27 particles with the Gaussian core exp(−2r²) in a periodic 3D cell

27 identical classical particles lie in a periodic cell of volume 27, which is a 2 : 2 : 1 box. They and their images interact by v(r) = exp(−2r²). Enclose e₀, the least value of the energy per particle e.

Bounds are rounded outwards (lower ones down, upper ones up). Gaps come from the printed bounds.

The edges are 3.78, 3.78, 1.89, and the wave exp(2πik·x) with indices (n₁ n₂ n₃) has k² = q/14.287, where q = n₁² + n₂² + 4n₃². Take Ewald's split v = s + w with w = v and s = 0, as this Gaussian is wide, and let a hat denote the Fourier transform. Then e = b + ½ Σ s(r) + ½ Σ m ŵ(k). The first sum is over a particle's partners and images, averaged over particles, and the second over k ≠ 0, with m = |Σ exp(2πik·x)|²/729. The constant is b = [ŵ(0) − w(0)]/2 = 0.48435. Both sums are nonnegative, so e₀ ≥ 0.4843.

A Bravais lattice fits if its reciprocal basis has integer indices with determinant ±27. The best found are:
basis | q | first three r (partners) | ½ Σ m ŵ | e, at most
(3 −1 −1) (1 0 2) (3 3 0) | 14, 17, 18 | 1.022 (2), 1.029 (2), 1.163 (2) | 0.0300 | 0.5144
(1 3 −1) (3 −2 1) (1 −1 −2) | 14, 17, 18 | 0.962 (2), 1.029 (2), 1.206 (4) | 0.0328 | 0.5172
(1 3 −1) (1 0 2) (4 −1 0) | 14, 17, 17 | 0.962 (2), 1.078 (2), 1.137 (2) | 0.0331 | 0.5175
(3 0 −1) (1 1 2) (1 4 0) | 13, 18, 17 | 1.012 (2), 1.019 (2), 1.131 (2) | 0.0348 | 0.5192
The best of 304 numerical descents is lower by 0.0014. A particle's nearest partners average 0.3 at 0.95–0.96, 3.7 at 1.01–1.07, 3.85 at 1.10–1.19, 0.44 at 1.20–1.21, 2.52 at 1.22–1.26 and 1.11 at 1.28–1.31, and its verified energy gives e₀ ≤ 0.5130.

Following Delsarte and Yudin, move a function g(x) = Σ g_k cos(2πk·x)/27 from the first sum to the second. Both stay nonnegative if g lies below s summed over images and g_k ≥ −ŵ(k), and the bound rises by [g₀ − g(0)]/2. Linear programs find g, and Taylor bounds on boxes prove the inequality. Gaps are relative to the 0.0287 between b and the upper bound. Unused waves have g_k = 0, so their ½ Σ m ŵ is dropped, which is listed for the best trial on the same scale. The relaxed (dual) optimum can give an unused wave an impossible m ≤ −0.002, and the first with k² < 5.5 is named.
q up to | waves | lower bound | gap | dropped | violated | seconds
5 | 30 | no gain | – | 99% | m(2 2 1) = −0.018 | 0.04
10 | 78 | no gain | – | 99% | m(4 3 0) = −0.0085 | 0.05
17 | 156 | 0.4927 | 71% | 9.1% | m(4 2 1) = −0.058 | 0.5
34 | 424 | 0.5070 | 21% | under 0.1% | m(0 0 3) = −0.055 | 0.8
52 | 782 | 0.5076 | 19% | under 0.1% | m(5 5 1) = −0.038 | 1.7
69 | 1244 | 0.5076 | 19% | under 0.1% | m(6 0 3) = −0.10 | 2.7
So 0.5076 ≤ e₀ ≤ 0.5130.

Some waves of the best certificate, with m averaged over those related by symmetry (uncertified; 0 means zero within the solvers' tolerance):
indices | number | q | k | ŵ | ŵ + g_k | m, relaxed | m, trial
(1 0 0) | 4 | 1 | 0.265 | 1.39 | 1.28 | 0 | 2×10⁻⁶
(1 1 0) | 4 | 2 | 0.374 | 0.987 | 0.890 | 0 | 5×10⁻⁸
(0 0 1) | 2 | 4 | 0.529 | 0.494 | 0.422 | 0 | 5×10⁻⁵
(3 1 0) | 8 | 10 | 0.837 | 0.0622 | 0.0364 | 0 | 4×10⁻⁵
(2 2 1) | 8 | 12 | 0.916 | 0.0312 | 0.0132 | 0 | 0.00095
(3 0 1) | 8 | 13 | 0.954 | 0.0221 | 0.00671 | 0 | 0.016
(3 2 0) | 8 | 13 | 0.954 | 0.0221 | 0.00741 | 0 | 0.0065
(3 1 1) | 16 | 14 | 0.990 | 0.0156 | 0.00325 | 0 | 0.013
(0 0 2) | 2 | 16 | 1.058 | 0.00783 | 0 | 0.34 | 0.61
(4 0 0) | 4 | 16 | 1.058 | 0.00783 | 0.00035 | 0 | 0.019
(1 0 2) | 8 | 17 | 1.091 | 0.00555 | 0.00016 | 0 | 0.022
(3 2 1) | 16 | 17 | 1.091 | 0.00555 | 0 | 0.22 | 0.36
(4 1 0) | 8 | 17 | 1.091 | 0.00555 | 0 | 0.14 | 0.017
(1 1 2) | 8 | 18 | 1.122 | 0.00393 | 0 | 0.12 | 0.039
(3 3 0) | 4 | 18 | 1.122 | 0.00393 | 0 | 0.085 | 0.0068
(2 0 2) | 8 | 20 | 1.183 | 0.00197 | 4.4×10⁻⁶ | 0 | 0.012
(4 0 1) | 8 | 20 | 1.183 | 0.00197 | 0 | 0.22 | 0.0096
(4 2 0) | 8 | 20 | 1.183 | 0.00197 | 0 | 0.074 | 0.046
(2 1 2) | 16 | 21 | 1.212 | 0.00139 | 0 | 0.076 | 0.020
(4 1 1) | 16 | 21 | 1.212 | 0.00139 | 0 | 0.14 | 0.055
Over all waves, and from unrounded values, the trial's ½ Σ (ŵ + g_k) m is 42% of the gap, with 8% from (3 0 1), and its pairs' s − g is the rest.

The infinite bcc crystal has e = 0.5079. That lies within the enclosure, so no frustration is proved.